Spin conditions in density-matrix bounds: the cyclobutenyl radical (C₄H₅) with C1–C2 and C2–C3 at 1.8 Å, (7e, 7o)

The model geometry is C2v, with these bond lengths in Å: C1–C2, C2–C3 1.39; C1–C4, C3–C4 1.52; C1–H1, C3–H3 1.07; C2–H2 1.08; C4–H4, C4–H5 1.09. Angles: C3–C4–C1 84°, H4–C4–C1 116°, H1–C1–C4 133°. Dihedrals: C3–C4–C1–C2 0°, H4–C4–C1–C2 about 116°, H1–C1–C4–C3 180°, H2–C2–C1–C4 180°. From there C1–C2 and C2–C3 are set to 1.8 Å, with the other exactly given coordinates fixed. H is the Coulomb Hamiltonian of 7 electrons in the 7 natural orbitals of a ²A₂ CASSCF/6-31G solution, with 11 inner orbitals (7 a₁, 1 b₁, 3 b₂) kept full. This finite model is defined by its integrals in double precision, and its lower bounds say nothing about the continuum.

Orbitals (C2v labels; main atomic weights):
1 (a₁): σ(C1–C2, C2–C3); C1/C3 2p 39%, C2 2p 26%, C2 2s 26%
2 (b₂): σ(C1–C2, C2–C3); C2 2p 51%, C1/C3 2p 33%
3 (b₁): π(C1–C2, C2–C3); C1/C3 2p 50%, C2 2p 47%
4 (a₂): nonbonding; C1/C3 2p 99%
5 (b₁): π*(C1–C2, C2–C3); C2 2p 53%, C1/C3 2p 44%
6 (b₂): σ*(C1–C2, C2–C3); C2 2p 48%, C1/C3 2p 31%
7 (a₁): σ*(C1–C2, C2–C3); C1/C3 2p 37%, C2 2s 29%, C2 2p 16%

The determinant Φ with occupations |2221000⟩ and unpaired spins up lies at −153.9923 hartree. E is H's lowest doublet eigenvalue, in millihartree (mEh) from there, and −E will be called the correlation energy. How much does each way of imposing the spin tighten the lower bound, and can the bounds order the doublet and the quartet of this H?

Energy bounds are rounded outwards (lower ones down, upper ones up). The gaps and percentages that follow come from the printed numbers.

⟨H⟩ is linear in the one- and two-electron density matrices (the moments), so its minimum under conditions that every state obeys is a lower bound, here certified in interval arithmetic. The minimizing moments are called the optimum. With annihilators a, occupations n = a†a and their total N, ⟨B†B⟩ ≥ 0 for any linear combination B of monomials aa (D), a†a† (Q) or a†a (G). For aaa (T1) or a†aa (T2), the three-electron terms cancel in ⟨B†B + BB†⟩ ≥ 0. T2′ is ⟨B†B + CC†⟩ ≥ 0, where C is of type a†aa and B adds single annihilators to it.

Full CI (196 ²A₂ functions) gives a state Ψ with the leading weights |2221000⟩ 0.757, |2211100⟩ 0.099, |2201200⟩ 0.049, |2111110⟩ 0.017, |1121011⟩ 0.013, |2021020⟩ 0.012 and occupations 1.947, 1.908, 1.750, 0.999, 0.250, 0.085, 0.061. Ψ proves E ≤ −169.559 and is numerically exact, so a lower bound's gap to that is its own slack. The lowest quartet (⁴A₂, led by |2211100⟩ 0.898, |1111111⟩ 0.021) is at most −76.453 and the lowest sextet (⁶A₂, led by |2111110⟩ 0.833, |1211101⟩ 0.123) is at most 172.2.

With only ⟨X(N − 7)⟩ = 0, for X = 1 or a†a, every spin is admitted. ⟨X(S_z − 1/2)⟩ = 0 admits every S ≥ 1/2. ⟨S²⟩ = 3/4 can also be put on spin-averaged moments. One can also fix ⟨S²⟩ together with any S_z of the doublet. In the top component, S_z = 1/2, which is Ψ's and has 4 ↑ and 3 ↓ electrons, ⟨S₋S₊⟩ = 3/4 − 1/2×3/2 = 0, so ⟨XS₊⟩ = 0 as well.

Lower bounds on E, with gaps over the correlation energy:
imposed | moments | DQG | DQG+T1 | DQG+T1+T2′ | seconds | ⟨S²⟩ at DQG
no spin | 197 | −195.2 (15%) | −180.23 (6.3%) | −172.13 (1.5%) | 0.06/0.1/0.6 | 0.59
S², averaged | 197 | −194.2 (15%) | −178.56 (5.3%) | −172.13 (1.5%) | 0.07/0.2/0.7 | 0.75
S_z = 1/2 alone | 483 | −185.69 (9.5%) | −175.69 (3.6%) | −171.042 (0.87%) | 0.2/0.5/2.4 | 0.78
S², S_z = 1/2, S₊ | 483 | −185.08 (9.2%) | −175.45 (3.5%) | −170.993 (0.85%) | 0.2/0.5/2.4 | 0.75

The top component closes 37% of the averaged DQG gap.

With S_z = 1/2 alone, the DQG optimum breaks ⟨XS₊⟩ = 0 for X = a†₄↓a₄↑.
term of XS₊ | Ψ | that optimum
a†₁↑a†₄↓a₄↑a₁↓ | −0.002 | 0.000
a†₂↑a†₄↓a₄↑a₂↓ | −0.003 | 0.001
a†₃↑a†₄↓a₄↑a₃↓ | −0.033 | −0.033
n₄↓ − n₄↑n₄↓ | 0.078 | 0.098
a†₄↓a†₅↑a₅↓a₄↑ | −0.035 | −0.026
a†₄↓a†₆↑a₆↓a₄↑ | −0.003 | −0.001
a†₄↓a†₇↑a₇↓a₄↑ | −0.001 | −0.004
sum | 0.001 (0 before rounding) | 0.035

Even in the top component, the DQG optimum violates T1, for example on orbitals 1, 2 [σ(C1–C2, C2–C3)] and 7 [σ*(C1–C2, C2–C3)]. For B = a₇↑a₂↑a₁↑ (braces are anticommutators), {B†, B} = n₁↑n₂↑n₇↑ + (1−n₁↑)(1−n₂↑)(1−n₇↑) = 1 − n₁↑ − n₂↑ − n₇↑ + n₁↑n₂↑ + n₁↑n₇↑ + n₂↑n₇↑ has the mean 0.005 in Ψ, but −0.003 in that optimum. Alone, this inequality gives E ≥ −185.05, closing 0.2% of the gap.

There too, the DQG optimum violates T2, for example on orbitals 1, 2 [σ(C1–C2, C2–C3)] and 6, 7 [σ*(C1–C2, C2–C3)]. Take B₁ = a†₇↓a₇↑a₂↑ and B₂ = a†₆↓a₇↑a₁↑.
rounded mean of | Ψ | DQG
{B₁†, B₁} = n₂↑n₇↑(1−n₇↓) + (1−n₂↑)(1−n₇↑)n₇↓ = n₇↓ + n₂↑n₇↑ − n₂↑n₇↓ − n₇↑n₇↓ | 0.020 | 0.012
{B₂†, B₂} = n₁↑(1−n₆↓)n₇↑ + (1−n₁↑)n₆↓(1−n₇↑) | 0.011 | 0.000
{B₁†, B₂} = −[n₇↑ + (1−n₇↑)]a†₂↑a†₆↓a₇↓a₁↑ = −a†₂↑a†₆↓a₇↓a₁↑ | −0.007 | −0.008
In the last column B₂ has a mean square of about zero, which by Cauchy–Schwarz leaves no room for such a cross term. For B = B₁ + 2B₂, ⟨B†B + BB†⟩ = 0.012 + 4×0.000 − 4×0.008 = −0.020, against 0.036 in Ψ. Alone, this 2×2 block gives E ≥ −185.05, closing 0.2% of the gap.

With averaged moments, the DQG optimum violates T1, for example on orbitals 2 [σ(C1–C2, C2–C3)], 5 [π*(C1–C2, C2–C3)] and 6 [σ*(C1–C2, C2–C3)]. Take B₁ = a₆↑a₅↓a₂↑ and B₂ = a₆↑a₅↑a₂↓.
rounded mean of | averaged Ψ | DQG
{B₁†, B₁} = n₂↑n₅↓n₆↑ + (1−n₂↑)(1−n₅↓)(1−n₆↑) = 1 − n₂↑ − n₅↓ − n₆↑ + n₂↑n₅↓ + n₂↑n₆↑ + n₅↓n₆↑ | 0.017 | 0.008
{B₂†, B₂} = n₂↓n₅↑n₆↑ + (1−n₂↓)(1−n₅↑)(1−n₆↑) | 0.013 | 0.003
{B₁†, B₂} = [n₆↑ + (1−n₆↑)]a†₂↑a†₅↓a₅↑a₂↓ = a†₂↑a†₅↓a₅↑a₂↓ | 0.003 | 0.010
In the last column the cross term's size exceeds the Cauchy–Schwarz limit √(0.008×0.003) = 0.005. For B = B₁ − B₂, ⟨B†B + BB†⟩ = 0.008 + 0.003 − 2×0.010 = −0.009, against 0.024 in the averaged Ψ.

The quartet is bounded with averaged moments and ⟨S²⟩ = 15/4. With the top component's bounds and the two trial energies, that encloses its height above the doublet.
conditions | quartet ≥ | at least | at most
DQG | −110.4 | −110.4 − (−169.559) = 59.159 | −76.453 − (−185.08) = 108.627
DQG+T1 | −84.12 | −84.12 − (−169.559) = 85.439 | −76.453 − (−175.45) = 98.997
DQG+T1+T2′ | −80.24 | −80.24 − (−169.559) = 89.319 | −76.453 − (−170.993) = 94.540
DQG proves that the doublet is the lower of the two in these orbitals, and the last rung pins the splitting to a width of 5.221, or 5.6% of the trial energies' difference.